A particle in a polyomino of 16 squares with two partitions

A B C D E ·
F G H I J K
L M N O P ·

A to P are unit squares. Walls of zero thickness stand between D and I and between M and N. Bound the lowest eigenvalue λ of the continuum −∇² in the lettered region, with ψ = 0 on its walls. Where is the coarse lower bound's slack?

Bounds are rounded outwards (lower ones down, upper ones up). Gaps come from the printed bounds.

Enlarging the region lowers λ, so the enclosing 6×3 box gives λ ≥ π²(1/36 + 1/9) ≥ 1.370. Rounding it into a disc of the same area 16 also lowers it (Faber–Krahn), so λ ≥ 2.4048²π/16 ≥ 1.135. Along a wall-to-wall chord of length ℓ, the kinetic energy is at least π²/ℓ² per unit probability. Summed over the axis-parallel chords through a point, 1/ℓ² is 1/36 + 1/9 = 5/36 in F, G, H and J; 1/25 + 1/9 = 34/225 in A, B, C and E; 1/9 + 1/9 = 2/9 in N and P; 1/36 + 1/4 = 5/18 in I; 1/9 + 1/4 = 13/36 in L, M and O; 1/36 + 1 = 37/36 in K; and no less in D. So λ ≥ 5π²/36 ≥ 1.370.

The inscribed 3×2 rectangle ABCFGH gives λ ≤ 13π²/36 ≤ 3.565. A better trial state mixes the normalized ground states of four rectangles, each extended by zero: u₁ on ABCFGH (3×2, level 3.565), u₂ on ABFGLM (2×3, level 3.565), u₃ on HIJNOP (3×2, level 3.565) and u₄ on FGHIJK (6×1, level 10.15). Where they overlap, (∫uᵢuⱼ, ∫∇uᵢ·∇uⱼ) is (0.656, 1.44) for u₁u₂; (0.0346, −0.240) for u₁u₃; (0.360, 0.988) for u₁u₄; (0.256, 0.352) for u₂u₄; (0.492, 1.35) for u₃u₄. These are rounded to the safe side, and ψ = 10u₁ + 8u₂ + 6u₃ + u₄ has ∫ψ² ≥ 327.312 and ∫|∇ψ|² ≤ 966.342, so λ ≤ 2.953.

Hersch's method gives each shared edge its own number p, and adds p∫ψ² over that edge to the energy on one side and −p∫ψ² on the other, which changes nothing in total. Each square then separates into intervals with these Robin coefficients at their ends (∞ at walls), and λ is at least the lowest square's level. The table gives each interval's two coefficients and its ground state, with rounded constants and coordinates measured within the square, and adds up the exact levels, each rounded down.

square | x ends: ground state | y ends: ground state | level ≥
A | (∞, −0.7): sin(0.921x) | (−0.5, ∞): sin(1.17(1−y)) | 0.847 + 1.358 = 2.205
B | (0.7, 0.2): cos(0.889x − 0.67) | (−0.5, ∞): sin(1.17(1−y)) | 0.789 + 1.358 = 2.147
C | (−0.2, 2.7): sin(1.02(1−x) + 0.36) | (−0.6, ∞): sin(1.05(1−y)) | 1.033 + 1.108 = 2.141
D | (−2.7, −1.7): cosh(2.79(1−x) − 0.71) | (∞, ∞): sin(πy) | −7.763 + 9.869 = 2.106
E | (1.7, ∞): sin(2.22(1−x)) | (−1.8, ∞): sinh(1.68(1−y)) | 4.944 − 2.819 = 2.125
F | (∞, −0.6): sin(1.05x) | (0.6, 0.5): cos(1.00y − 0.54) | 1.108 + 1.004 = 2.112
G | (0.6, 0.1): cos(0.782x − 0.65) | (1.4, 0.5): cos(1.23y − 0.85) | 0.611 + 1.521 = 2.132
H | (−0.1, 0.8): cos(0.707x + 0.14) | (1.3, 0.6): cos(1.25y − 0.80) | 0.499 + 1.566 = 2.065
I | (−0.8, 0.4): cosh(0.908(1−x) + 0.47) | (0.3, ∞): sin(1.74(1−y)) | −0.825 + 3.032 = 2.207
J | (−0.4, 2.8): sin(0.834(1−x) + 0.29) | (0.3, 1.8): cos(1.22y − 0.24) | 0.695 + 1.482 = 2.177
K | (−2.8, ∞): sinh(2.78(1−x)) | (∞, ∞): sin(πy) | −7.720 + 9.869 = 2.149
L | (∞, −0.6): sin(1.05x) | (∞, −0.6): sin(1.05y) | 1.108 + 1.108 = 2.216
M | (0.6, ∞): sin(1.88(1−x)) | (∞, −1.4): sinh(1.14y) | 3.533 − 1.301 = 2.232
N | (∞, 0.3): sin(1.74x) | (∞, −1.3): sinh(0.978y) | 3.032 − 0.956 = 2.076
O | (−0.3, 0.9): sin(0.524(1−x) + 0.53) | (∞, −0.3): sin(1.35y) | 0.274 + 1.829 = 2.103
P | (−0.9, ∞): sin(0.542(1−x)) | (∞, −0.3): sin(1.35y) | 0.294 + 1.829 = 2.123

Hence λ ≥ 2.065, set by H. Subdividing tightens this. Each row below uses the optimal p on its grid for the lower bound, and Rayleigh–Ritz with piecewise biquadratic functions for the upper one. Graded parts grow as 1:3:5:… from both ends.

parts per side | numbers p | functions | lower | upper | gap/upper | time
1 | 21 | 42 | 2.130 | 2.522 | 16% | 8 ms
2 equal | 106 | 212 | 2.243 | 2.473 | 9.3% | 20 ms
4 equal | 468 | 936 | 2.323 | 2.447 | 5.1% | 50 ms
8 equal | 1960 | 3920 | 2.370 | 2.434 | 2.6% | 0.2 s
8 graded | 1960 | 3920 | 2.396 | 2.425 | 1.2% | 0.2 s
16 graded | 8016 | 16032 | 2.4129 | 2.4219 | 0.37% | 1.0 s

The certificate's 2.065 closes 66% of the gap between the chords' 1.370 and the upper bound 2.4219.

With undivided squares, the best p makes all 16 levels equal, and their Lagrange multipliers act as probabilities. On the best trial state the 16 inequalities have a total slack of 2.4219 − 2.130 ≈ 0.29. The shares, uncertified, are:

square | multiplier | trial probability | slack
G | 26.0% | 29.2% | 28.0%
H | 21.8% | 17.0% | 38.4%
B | 11.0% | 13.7% | 1.4%
F | 7.3% | 10.4% | 0.6%
C | 7.6% | 6.9% | 6.3%
I | 6.2% | 4.5% | 4.9%
A | 2.6% | 4.1% | 0.1%
M | 3.7% | 3.9% | 7.0%
O | 4.8% | 3.1% | 0.2%
N | 3.8% | 2.7% | 7.6%
L | 2.2% | 2.6% | 0.6%
J | 1.6% | 1.0% | 2.1%
P | 0.8% | 0.6% | 0.1%
D | 0.4% | 0.2% | 2.3%
the other two together | 0.2% | 0.1% | 0.4%